Laser alignment of 2-methyleneoxetane at 50 GW/cm²

Treat 2-methyleneoxetane (SMILES C=C1CCO1) as a rigid rotor with polarizabilities 10.43, 7.04 and 5.96 Å³ along its principal axes of inertia a, b and c (B3LYP/def2-SVPD), in a linearly polarized, nonresonant laser. With no angular momentum about the polarization, a state is a function of the polarization's direction n = (x, y, z) in that frame. In GHz, with L = −i n×∇ on the unit sphere, rounded rotational constants, a coupling of 0.3163 per Å³·GW/cm² and an isotropic shift dropped,

H = 11.9 L_x² + 4.95 L_y² + 3.66 L_z² − 70.7x² − 17.1y².

Ignoring nuclear spin, bound the ground level E, the distance δ to the lowest level that is odd under n → −n, and the alignment ⟨x²⟩. All claims are about this model, not about experiment.

Bounds, including derived ones, are rounded outwards (lower ones down, upper ones up). Percentages come from the printed numbers.

Write X = x², Y = y² and Z = z², so that X + Y + Z = 1. Since ‖(iL_x − w·yz)ψ‖² ≥ 0, L_x² ≥ w(Z − Y) − w²YZ for any real w, and cyclically for the other axes. The choices w = (−0.23, 3.14, −3.23) give

11.9 L_x² ≥ −2.737(Z − Y) − 0.62951YZ,
4.95 L_y² ≥ 15.543(X − Z) − 48.80502ZX,
3.66 L_z² ≥ −11.8218(Y − X) − 38.184414XY,

so H ≥ U ≈ −43.335X − 26.185Y − 18.28Z − 0.63YZ − 48.805ZX − 38.184XY. A quadratic on a triangle is lowest at a corner, or at a stationary point of an edge or of the inside. The corners give −43.335, −26.185 and −18.280, and the stationary points −46.225 at (0.757, 0, 0.243) and −46.232 at (0.725, 0.275, 0). Hence E ≥ −46.24, where the potential alone gives −70.7.

The table shows what each square is worth, with the other w's optimized again. If the w's add to zero, U is the local energy of the exponential of a quadratic form, as in Barta's method. Slack is the distance to the best upper bound below, −43.05796901, relative to the zero-point energy 27.6.

choice | bound | slack
all three free | −46.24 | 12%
sum zero: (−0.07, 3.2, −3.13) | −46.25 | 12%
without 11.9 L_x² | −46.25 | 12%
without 4.95 L_y² | −54.9 | 43%
without 3.66 L_z² | −51.67 | 31%

Here the third free parameter gains almost nothing over Barta's form.

From above, |x|² has ⟨x²⟩ = 5/7 and energy 8.61·4/3 − 70.7·5/7 − 17.1/7, so E ≤ −41.46, too high by 5.8% of the zero-point energy. To converge, keep the spherical harmonics of one parity up to degree J (Ritz's upper bound), and among the rest replace the potential by −70.7. That lowers H and leaves only degree J + 2 coupled, while higher degrees lie above 3.66(J + 4)(J + 5) − 70.7.

J (even, odd) | E | odd level | δ | time
0, 1 | [−58, −29] | [−46.8, −37.2] | [−18, 21] | 10 ms
2, 3 | [−43.6, −42.0] | [−42.40, −42.18] | [−0.4, 1.5] | 10 ms
4, 5 | [−43.061, −43.042] | [−42.3462, −42.3446] | [0.695, 0.717] | 20 ms
6, 7 | [−43.057977, −43.057904] | [−42.3459391, −42.3459354] | [0.711964, 0.712042] | 20 ms
8, 9 | [−43.05796913, −43.05796901] | [−42.345938791, −42.345938784] | [0.712030, 0.712031] | 20 ms

This passes the three squares at J = 2. Without the laser δ would be 8.61, so it is now 0.083 of that. E is concave in the coefficient 70.7 of −x², with slope −⟨x²⟩. It is at least −42.5568 at 70 and −43.5607 at 71.4, and at most −43.0579 midway. So (−42.5568 + 43.0579)/0.7 ≤ ⟨x²⟩ ≤ (−43.0579 + 43.5607)/0.7, and the a axis of 2-methyleneoxetane has 0.7158 ≤ ⟨x²⟩ ≤ 0.7183. The last Ritz state has means (0.717, 0.143, 0.139) for (X, Y, Z), uncertified.

Gaps and ratios use the printed bounds unless stated. Intermediate decimals and uncertified values are each rounded from full precision.